A quadrilateral in the magnetic field B = 2

The vertices are (2, 0), (5, 1), (2, 3) and (0, 1). Bound the lowest eigenvalue λ₁ of the continuum (−i∇ − A)², with curl A = B and hard walls.

Bounds, including that on |A|, are rounded outwards (lower ones down, upper ones up). Percentages come from the printed bounds.

The flux is 2×7.5/2π = 2.39 quanta. Take A = B(−0.6y + 0.8, 0.4x − 1).

corner | A/B | squared
(2, 0) | (0.8, −0.2) | 0.68
(5, 1) | (0.2, 1) | 1.04
(2, 3) | (−1, −0.2) | 1.04
(0, 1) | (0.2, −1) | 1.04

So |A| ≤ 1.02B, and by the triangle inequality no √λₙ moves faster than 1.02 per unit of B. If the bound so carried for level n exceeds Ritz value n − 1, Lehmann–Goerisch restores tight lower bounds below n. Each step thus spends at least one level. At B = 0, where Lehmann–Goerisch starts the chain from Liu's bound on a higher level, 2.8907 ≤ λ₁ ≤ 2.8908. Each row carries one bound to the next field, checks it against the Ritz value below it, and encloses λ₁ there.

at the old B | new B | carried bound | Ritz | λ₁
λ₁₅ ≥ 33.27 | 0.16 | (√33.27 − 0.1632)² ≥ 31.41 | λ₁₄ ≤ 31.07 | 2.893 to 2.894
λ₁₄ ≥ 30.90 | 0.38 | (√30.90 − 0.2244)² ≥ 28.45 | λ₁₃ ≤ 28.13 | 2.906 to 2.907
λ₁₃ ≥ 28.05 | 0.52 | (√28.05 − 0.1428)² ≥ 26.55 | λ₁₂ ≤ 26.29 | 2.920 to 2.921
λ₁₂ ≥ 26.19 | 0.56 | (√26.19 − 0.0408)² ≥ 25.77 | λ₁₁ ≤ 25.65 | 2.924 to 2.925
λ₁₁ ≥ 25.45 | 0.74 | (√25.45 − 0.1836)² ≥ 23.63 | λ₁₀ ≤ 23.49 | 2.950 to 2.951
λ₁₀ ≥ 23.37 | 0.98 | (√23.37 − 0.2448)² ≥ 21.06 | λ₉ ≤ 20.98 | 2.994 to 2.995
λ₉ ≥ 20.90 | 1.22 | (√20.90 − 0.2448)² ≥ 18.72 | λ₈ ≤ 18.51 | 3.051 to 3.052
λ₈ ≥ 18.47 | 1.38 | (√18.47 − 0.1632)² ≥ 17.09 | λ₇ ≤ 16.87 | 3.096 to 3.097
λ₇ ≥ 16.84 | 1.58 | (√16.84 − 0.204)² ≥ 15.20 | λ₆ ≤ 15.05 | 3.158 to 3.160
λ₆ ≥ 15.02 | 1.88 | (√15.02 − 0.306)² ≥ 12.74 | λ₅ ≤ 12.64 | 3.268 to 3.269
λ₅ ≥ 12.62 | 2 | (√12.62 − 0.1224)² ≥ 11.76 | λ₄ ≤ 10.22 | 3.31690 to 3.31694

After 11 steps with 536 quintic functions (2.6 s), 3.31690 ≤ λ₁ ≤ 3.31694, a width of 0.0094% of the magnetic shift, which is about 3.31694 − 2.8907 = 0.42624. Also 5.672 ≤ λ₂ ≤ 5.673 and 8.565 ≤ λ₃ ≤ 8.566. The Landau bound λ₁ ≥ B reaches 60% of λ₁, and the diamagnetic bound, which is the field-free 2.8907, reaches 87%. Uncertified, the field-free state has the position covariance C ≈ [0.299, −0.002; −0.002, 0.181], so its shift B² det C/tr C ≈ 0.451 in the best linear gauge is 1.06 times the true one.